SU(2) electrons at fillings 1/2, 2/3 and 3/2 of the lowest Landau level, with Yukawa repulsion

Electrons with two degenerate flavours on the infinite plane are confined to the lowest Landau level, with ν particles per flux quantum. Lengths are in magnetic lengths ℓ, and energies in e²/ℓ. The pair potential is v(r) = exp(−0.2r)/r, with transform v̂(k) = 2π/√(k² + 0.04). We bound ε, the least interaction energy per particle less the uniform mean field, over all flavour states, in this projected model.

Bounds are rounded outwards: lower ones and their terms down, and upper ones (the trial states' energies) up. Gaps and percentages come from the printed numbers.

The guiding centres Rⱼ have a structure factor s = ⟨|Σⱼ exp(ik·Rⱼ)|²⟩/N ≥ 0, averaged over angles and without the mean density's peak. Write x = k² and [f] = ∫s f exp(−x/2) dx. A particle has on average aₘ = 2ν − 2(−1)ᵐ + [Lₘ] ≥ 0 partners of relative angular momentum m, with Laguerre's Lₘ(x). Swapping a pair's flavours gives −(−1)ᵐ, so the SU(2) generators' structure factor, also nonnegative, has moments [Lₘ]′ = 3 − (3/2)aₘ for even m and −3 + (1/2)aₘ for odd m. Pairs of holes can't be negative in number either, so aₘ ≥ 12 − 12/ν for odd m and 4 − 4/ν for even m. With U = v̂/(4π), ε = ε₀ + [U]/2, where ε₀ = −½∫U exp(−x/2) dx = −0.53798, rounded down. Since s ≥ 0, any W ≤ U has [W] ≤ [U], and any Y ≥ 0 has [Y] ≥ 0. A certificate is a W whose moment the constraints bound from below. Interval arithmetic proves each inequality for all x > 0.

ν = 1/2.
W = 0.34L₀ + 0.031L₁ = 0.371 − 0.031x ≤ U

x | 0.5 | 1 | 2 | 4 | 7 | 10 | 15
U | 0.6804 | 0.4903 | 0.3501 | 0.2488 | 0.1884 | 0.1578 | 0.1289
W | 0.3555 | 0.3400 | 0.3090 | 0.2470 | 0.1540 | 0.0610 | −0.0940

So [W] = 0.618 − 0.742ν + 0.34a₀ + 0.031a₁, and ε ≥ −0.5380 + 0.1235 = −0.4145.

ν = 2/3.
W = 0.287L₀ + 0.017L₁ = 0.304 − 0.017x ≤ U

x | 0.5 | 1 | 2 | 4 | 6 | 10 | 15
U | 0.6804 | 0.4903 | 0.3501 | 0.2488 | 0.2034 | 0.1578 | 0.1289
W | 0.2955 | 0.2870 | 0.2700 | 0.2360 | 0.2020 | 0.1340 | 0.0490

So [W] = 0.54 − 0.608ν + 0.287a₀ + 0.017a₁, and ε ≥ −0.5380 + 0.0673 = −0.4707.

ν = 3/2. Use the first certificate again.

So [W] ≥ 0.08233 + 0.34(a₀ − 4/3) + 0.031(a₁ − 4), and ε ≥ −0.53798 + 0.04116 = −0.49682.

Upper bounds come from Hartree–Fock states with full flavours and one partly filled. Uniform occupation f of a flavour gives its particles fε₀.

State | ν = 1/2 | ν = 2/3 | ν = 3/2
uniform occupation | −0.268 | −0.358 | −0.4483
stripes | −0.350 (period 4) | −0.409 (period 4.3) | −0.4755 (period 4)
triangular Wigner crystal | −0.358 | −0.421 (of holes) | −0.4782
triangular crystal of 2-particle bubbles | −0.351 | −0.403 (of holes) | −0.4756

Optimized lower bounds follow, first from the pair constraints up to a given m, and last with one group of them left out.

Constraints | ν = 1/2 | ν = 2/3 | ν = 3/2 | Time
s ≥ 0 alone | −0.538 | −0.538 | −0.5380 | –
m ≤ 1 | −0.414 | −0.471 | −0.4966 | 0.05 s
m ≤ 3 | −0.414 | −0.471 | −0.4966 | 0.06 s
m ≤ 5 | −0.414 | −0.469 | −0.4966 | 0.08 s
m ≤ 7 | −0.414 | −0.467 | −0.4965 | 0.1 s
m ≤ 11 | −0.414 | −0.467 | −0.4964 | 0.2 s
m ≤ 15 | −0.414 | −0.466 | −0.4964 | 0.3 s
m ≤ 19 | −0.413 | −0.466 | −0.4964 | 0.4 s
m ≤ 19 without aₘ ≥ 0 | −0.538 | −0.538 | −0.4964 | –
m ≤ 19 without the flavour channel | −0.413 | −0.470 | −0.4964 | –
m ≤ 19 without hole pairs | – | – | −0.5380 | –

With gaps relative to the best trial energy:
At ν = 1/2, −0.413 ≤ ε ≤ −0.358 (15%); at maximal polarization, the pair constraints of the one partly filled flavour give ε ≥ −0.410.
At ν = 2/3, −0.466 ≤ ε ≤ −0.421 (11%); at maximal polarization, the pair constraints of the one partly filled flavour give ε ≥ −0.437.
At ν = 3/2, −0.4964 ≤ ε ≤ −0.4782 (3.8%); at maximal polarization, the pair constraints of the one partly filled flavour give ε ≥ −0.4952.

The first amplitudes at the relaxations' optima are uncertified, and 0 means under 0.0005.

m | 0 | 1 | 2 | 3 | 4 | 5 | 6 | 7
pseudopotential Vₘ | 0.717 | 0.287 | 0.185 | 0.137 | 0.108 | 0.0889 | 0.0750 | 0.0644
ν = 1/2: aₘ with pair constraints | 0 | 0 | 0.19 | 4.69 | 1.06 | 0 | 0 | 0
in the best trial state | 0 | 1.17 | 0 | 2.58 | 0 | 1.99 | 0 | 1.50
ν = 2/3: aₘ with pair constraints | 0 | 0.40 | 3.06 | 2.73 | 0 | 0 | 0 | 3.61
in the best trial state | 0 | 2.14 | 0 | 2.70 | 0 | 3.04 | 0 | 2.76
ν = 3/2: aₘ with pair constraints | 1.33 | 4.00 | 1.40 | 5.56 | 1.69 | 4.00 | 1.33 | 4.00